Exactly solvable pieces for the spin-1/2 Heisenberg model on the centred pyrochlore lattice, J = (1, 1)

Spins 1/2 sit on the infinite centred pyrochlore lattice (an extra site inside every tetrahedron). Its 3D cell has six sites (A1 to A4, B1, B2), and A2(0,1,0) is A2 shifted by (0,1,0) cells. Each cell's 20 bonds form two symmetry classes:
class 1, J₁ = 1: A1–A2, A1–A2(0,1,0), A1–A3, A1–A3(1,0,0), A1–A4, A1–A4(0,0,−1), A2–A3, A2–A3(1,−1,0), A2–A4, A2–A4(0,−1,−1), A3–A4, A3–A4(−1,0,−1) (making a connected net)
class 2, J₂ = 1: A1–B1, A1–B2, A2–B1(0,−1,0), A2–B2, A3–B1(−1,0,0), A3–B2, A4–B1(0,0,1), A4–B2 (spokes, making a connected net)
H = Σ J Sᵢ·Sⱼ counts each bond once, with ħ = 1. Bound the ground-state energy per site, e.

Decimal bounds are rounded outwards (lower ones down, upper ones up). Gaps and percentages come from the printed numbers.

Let cₖ be the mean of ⟨S·S⟩ over class k. The classes have 2 and 4/3 bonds per site, so e = 2c₁ + (4/3)c₂. An operator inequality on a small piece, averaged over its symmetry copies, constrains c₁ and c₂ in any state. Minimizing e under such constraints gives a lower bound. A piece's sites are numbered as listed, and a sum of spins shares its letter with its quantum number.

Single bonds allow −3/4 ≤ c₁, c₂ ≤ 1/4, so e ≥ −5/2, with the optimum c = (−3/4, −3/4).

Stars.
(a) On the four-arm star {B1, A1, A2(0,1,0), A3(1,0,0), A4(0,0,−1)}, K = S₂+S₃+S₄+S₅ and T = S₁+K give S₁·K = (1/2)T(T+1) − (1/2)K(K+1) − 3/8, with minimum −3/2 at (K, T) = (2, 3/2) (next −1 at (1, 1/2), then 0 at (0, 1/2)). Its four bonds of class 2 give 4c₂ ≥ −3/2, which the last optimum's −3 violates.
(b) On the eight-arm star {A1, A2, A3, A4, B1, B2, A2(0,1,0), A3(1,0,0), A4(0,0,−1)}, K = S₂+…+S₉ and T = S₁+K give S₁·K = (1/2)T(T+1) − (1/2)K(K+1) − 3/8, with minimum −5/2 at (K, T) = (4, 7/2) (next −2 at (3, 5/2), then −3/2 at (2, 3/2)). Its bonds 1–2, 1–3, 1–4, 1–7, 1–8, 1–9 (class 1) and 1–5, 1–6 (class 2) give 6c₁ + 2c₂ ≥ −5/2, which the last optimum's −6 violates.
By (a) and (b), e = (1/6)(4c₂) + (1/3)(6c₁ + 2c₂) ≥ −1/4 − 5/6 = −13/12, now at c = (−7/24, −3/8).

Simplices.
(c) On the 5-site simplex {A1, A2, A3, A4, B2}, T = S₁+…+S₅ gives (the sum of all pairs' products among S₁, S₂, S₃, S₄, S₅) = (1/2)T(T+1) − 15/8, with minimum −3/2 at T = 1/2 (next 0 at 3/2, then 5/2 at 5/2). Its bonds 1–2, 1–3, 1–4, 2–3, 2–4, 3–4 (class 1) and 1–5, 2–5, 3–5, 4–5 (class 2) give 6c₁ + 4c₂ ≥ −3/2, which the last optimum's −13/4 violates.
By (c), e = (1/3)(6c₁ + 4c₂) ≥ −1/2, now at c = (−1/4, 0).

Complete multipartite pieces.
(d) On the triangular bipyramid {A2(0,1,0), A3(1,0,0), A4(0,0,−1), A1, B1}, K = S₄+S₅ and T = S₁+S₂+S₃+K give S₁·S₂ + S₁·S₃ + S₁·K + S₂·S₃ + S₂·K + S₃·K = (1/2)T(T+1) − (1/2)K(K+1) − 9/8, with minimum −7/4 at (K, T) = (1, 1/2) (next −3/4 at (0, 1/2), then −1/4 at (1, 3/2)). Its bonds 1–2, 1–3, 1–4, 2–3, 2–4, 3–4 (class 1) and 1–5, 2–5, 3–5 (class 2) give 6c₁ + 3c₂ ≥ −7/4, which the last optimum's −3/2 satisfies.
They gain nothing, as c = (−1/4, 0) still satisfies all 4 inequalities kept for these pieces. The others aren't listed here.

Pieces with weighted inner bonds gain nothing, as c = (−1/12, −1/4) has the same energy and satisfies the earlier ones and all 57 inequalities kept for these pieces, which aren't listed here.

Trial states give upper bounds.
Point the spins in a plane, with A1 at 0°, A2 at 0°, A3 at 180°, A4 at 240°, B1 at 120°, B2 at 120° in every cell. Then c₁ = (1/24)cos 0° + (1/24)cos 60° + (1/12)cos 120° + (1/12)cos 180° and c₂ = (1/16)cos 60° + (3/16)cos 120°, so e ≤ −5/24 < −0.2083.
Put A4, B1 and B2 down and A1, A2 and A3 up in every cell. Then 6 of 12 and 6 of 8 bonds are antiparallel, so c = (0, −1/8) and e ≤ −1/6 < −0.1666.
On each antiparallel bond, with i up and j down, now apply exp(−2iθ SˣᵢSʸⱼ), and write s = sin θ, u = cos θ. These gates commute, and a partner of spin S shortens a site's mean spin by u^(2S). Summing 2S over a site's partners gives m = 4 (A1, A2, A3), 6 (A4) and 3 (B1, B2). With g = uᵐ⁻¹, a gated bond's ⟨S·S⟩ is multiplied by gᵢgⱼ + s(gᵢ + gⱼ), and any other's by u^(2S) for each partner that its ends don't share:
  c₁ = (1/8)u⁴ − (1/8)u⁸ − (1/8)su³ − (1/8)su⁵
  c₂ = (1/16)u³ − (3/16)u⁵ − (3/16)su² − (3/16)su³
At s = 0.35, c ≈ (−0.04538, −0.19540) and e ≤ −0.3512.
Or isolate the bonds {A1, B1}, {A2, A3} and {A4, B2}, repeated in every cell. Rotation-averaged ground states make all other bonds vanish. So e ≤ (−3 × 3/4)/6 = −3/8 = −0.375.

Each row keeps the pieces above it, except in the last column. Gaps run from the exact fractions above to the −3/8 of the product of pieces, relative to its magnitude.
pieces added | inequalities kept for these pieces (the strongest for each left side) | e ≥ | gap | e ≥ from these and single bonds
single bonds | 4 | −2.5000 | 567% | −2.5000
stars | 6 | −1.0834 | 189% | −1.0834
simplices | 4 | −0.5000 | 33% | −0.5000
complete multipartite pieces | 4 | −0.5000 | 33% | −0.6482
pieces with weighted inner bonds | 57 | −0.5000 | 33% | −0.5000
The last column also rests on:
  5c₁ + 4c₂ ≥ −7/4, from equal weights on the triangular bipyramid {A3, A4, B2, A1, A2}
  12c₁ + 8c₂ ≥ −3, from weights 1 (1–2, 1–3, 1–4, 1–5, 1–6, 1–7, 1–8, 1–9, 2–3, 2–4, 2–5, 3–4, 3–5, 4–5, 6–7, 6–8, 6–9, 7–8, 7–9, 8–9) on the 9-site piece {A1, A2, A3, A4, B2, B1, A2(0,1,0), A3(1,0,0), A4(0,0,−1)}
  for complete multipartite pieces, e = (4/27)(6c₁ + 3c₂) + (2/9)(5c₁ + 4c₂) ≥ −7/27 − 7/18 = −35/54
  for pieces with weighted inner bonds, e = (1/6)(12c₁ + 8c₂) ≥ −1/2
Of the inequalities kept in all rows together, 65 aren't printed above, as no bound in the table needs them.

So −0.5000 ≤ e ≤ −0.3750. With e ≤ −3/8, single bonds and the lettered inequalities force −0.417 ≤ c₁ ≤ 0.063; c₂ ≥ −0.375.